Moment hierarchy for the spin-1/2 anisotropic XY model in a field on a five-coordinated tetragonal net, J = (1, 1, 1), η = 0.5, h = 2.5

Spins 1/2 with Pauli matrices X, Y, Z sit on an infinite five-coordinated tetragonal net. Its 3D cell has four sites (A1 to A4), and A4(0,0,−2) is A4 shifted by (0,0,−2) cells. Each cell's ten bonds form three symmetry classes:
class 1, J₁ = 1: A1–A3, A1–A4(0,0,−2), A2–A3(0,0,−2), A2–A4 (making chains)
class 2, J₂ = 1: A1–A2, A3–A4 (making dimers)
class 3, J₃ = 1: A1–A2(0,−1,0), A1–A2(0,−1,−1), A3–A4(−1,0,0), A3–A4(−1,0,1) (making chains)
H = Σ J (XᵢXⱼ + η YᵢYⱼ) − h Σ Zᵢ counts each bond once, with η = 0.5 and h = 2.5. Bound the ground-state energy per site, e.

Bounds and proved ranges are rounded outwards (lower ends down, upper ends up). Gaps and percentages come from the printed numbers.

Let x₁, x₂, x₃ be the means of ⟨XX⟩ over each class, y₁, y₂, y₃ those of ⟨YY⟩ over each class and m that of ⟨Z⟩ over the sites. Then e = x₁ + 0.5 x₂ + x₃ + 0.5 y₁ + 0.25 y₂ + 0.5 y₃ − 2.5 m. Let each bond take the field 0.5 |J| from each end. One bond splits into blocks with ZZ = −1 and 1, with levels −1.5, 1.5, ±√1.25. Term by term, e ≥ −(5/2) × 1.5 = −3.7500.

Any state bounds e from above. These repeat a unit along the given cell vectors, perhaps with commuting or disjoint gates on top, so that interval arithmetic can evaluate them on the infinite lattice.
optimized unit | repeated by | e ≤
16 unentangled spins | (1,0,0) (0,1,0) (0,0,4) | −2.8059
16 spins with 40 commuting gates exp(−iθSᶻSᶻ), one a bond, in local axes | (1,0,0) (0,1,0) (0,0,4) | −2.8088
one 16-site cluster | (1,0,0) (0,1,0) (0,0,4) | −2.8074
one 16-site cluster joined by four 4-site gates | (1,0,0) (0,1,0) (0,0,4) | −2.8083

The matrix ⟨P†Q⟩ over any list of operators is positive semidefinite in every state. A ground state averaged over symmetries keeps its energy, so entries can be equated under translations and 8 point operations, and many vanish or coincide by spin symmetries and time reversal. Optimizing over the remaining entries, or moments, is a semidefinite program, whose dual certificate is verified in interval arithmetic. The list is centred on A1, with 1 included, and reach is the sum of an operator's sites' distances from the centre, in bonds. For example, with A1, A3, A2, A2(0,−1,0) as sites 0 to 3, the matrix's real part includes
P \ Q | X₀ | X₁ | X₂ | iZ₀Y₂ | iZ₀Y₃
X₀ | 1 | x₁ | x₂ | y₂ | y₃
X₁ | x₁ | 1 | ⟨X₁X₂⟩ | 0 | 0
X₂ | x₂ | ⟨X₁X₂⟩ | 1 | −⟨Z₀Z₂⟩ | 0
iZ₀Y₂ | y₂ | 0 | −⟨Z₀Z₂⟩ | 1 | ⟨Y₂Y₃⟩
iZ₀Y₃ | y₃ | 0 | 0 | ⟨Y₂Y₃⟩ | 1

rung | operators added (how many) | moments | e ≥ | relative gap to −2.8088 | seconds
1 | X, Y, Z to reach 1 (18); H's own bond strings to reach 1 (10) | 48 | −3.2587 | 16% | <0.1
2 | X, Y, Z to reach 2 (72); H's own bond strings to reach 3 (50) | 850 | −3.0886 | 10% | 0.3
3 | other Pauli strings on bonds to reach 1 (35) | 1123 | −2.9838 | 6.2% | 0.6
4 | other Pauli strings on bonds to reach 3 (175) | 3059 | −2.9712 | 5.8% | 8

Starting from rung 3's −2.9838, each group of operators is either dropped or extended by one shell, and the extensions' gains were used to choose rung 4:
operators | e ≥ if dropped | next reach (how many) | moments | e ≥ if extended
X, Y, Z | −3.1581 | 3 (237) | 2371 | −2.9811
H's own bond strings | −3.0015 | not run | – | –
other Pauli strings on bonds | −3.0886 | 3 (175) | 3059 | −2.9712
Dropping X, Y, Z costs most, 0.1743 or 99.6% of that rung's gap. Of the extensions that were run, that of other Pauli strings on bonds gains most, 0.0126 or 7.2% of that rung's gap.

Rung 4 raises the −3.7500 found by hand to −2.9712, with a separate certificate that isn't printed. So −2.9712 ≤ e ≤ −2.8088, which is 0.0029 to 0.1653 below the unentangled state's −2.8059. Diagonalizing 16 sites with periods (1,1,0) (1,−1,−1) (0,0,2) gives an uncertified −2.5808, which the upper bound rules out for the infinite lattice. Minimizing and maximizing a mean under rung 3 and e ≤ −2.8088 bounds it too.
symmetry-averaged mean | rung 4, uncertified | best trial state | proved range
x₁ | −0.665 | −0.602 | −0.905 to −0.263
x₂ | −0.696 | −0.597 | −0.920 to −0.142
x₃ | −0.564 | −0.346 | not run
y₁ | −0.059 | −0.016 | not run
y₂ | −0.064 | −0.018 | not run
y₃ | −0.055 | −0.016 | not run
m | 0.529 | 0.616 | 0.256 to 0.820
XX on A1–A1(0,0,1) (2 steps) | 0.215 | not run | −0.263 to 0.637
XX on A1–A4 (2 steps) | 0.670 | not run | 0.103 to 0.910
XX on A1–A3(0,0,−1) (3 steps) | 0.0001 | not run | −0.282 to 0.199
XX on A1–A2(0,0,1) (3 steps) | −0.213 | not run | not run
XX on A1–A4(0,0,1) (4 steps) | 0.409 | not run | not run

At other values of h, rung 3 and a state with commuting gates, its repeating unit and angles chosen afresh for each row, give these bounds, beside some of the rung's uncertified means:
h | e ≥ | e ≤ | relative gap | m | XX on A1–A1(0,0,1)
1 | −2.4285 | −2.1693 | 12% | 0.21 | 0.28
1.5 | −2.5616 | −2.3200 | 10% | 0.32 | 0.27
2 | −2.7475 | −2.5328 | 8.5% | 0.42 | 0.25
3 | −3.2682 | −3.1499 | 3.8% | 0.61 | 0.18
3.5 | −3.6288 | −3.5594 | 1.9% | 0.82 | 0.11
4.5 | −4.5491 | −4.5343 | 0.33% | 0.97 | 0.03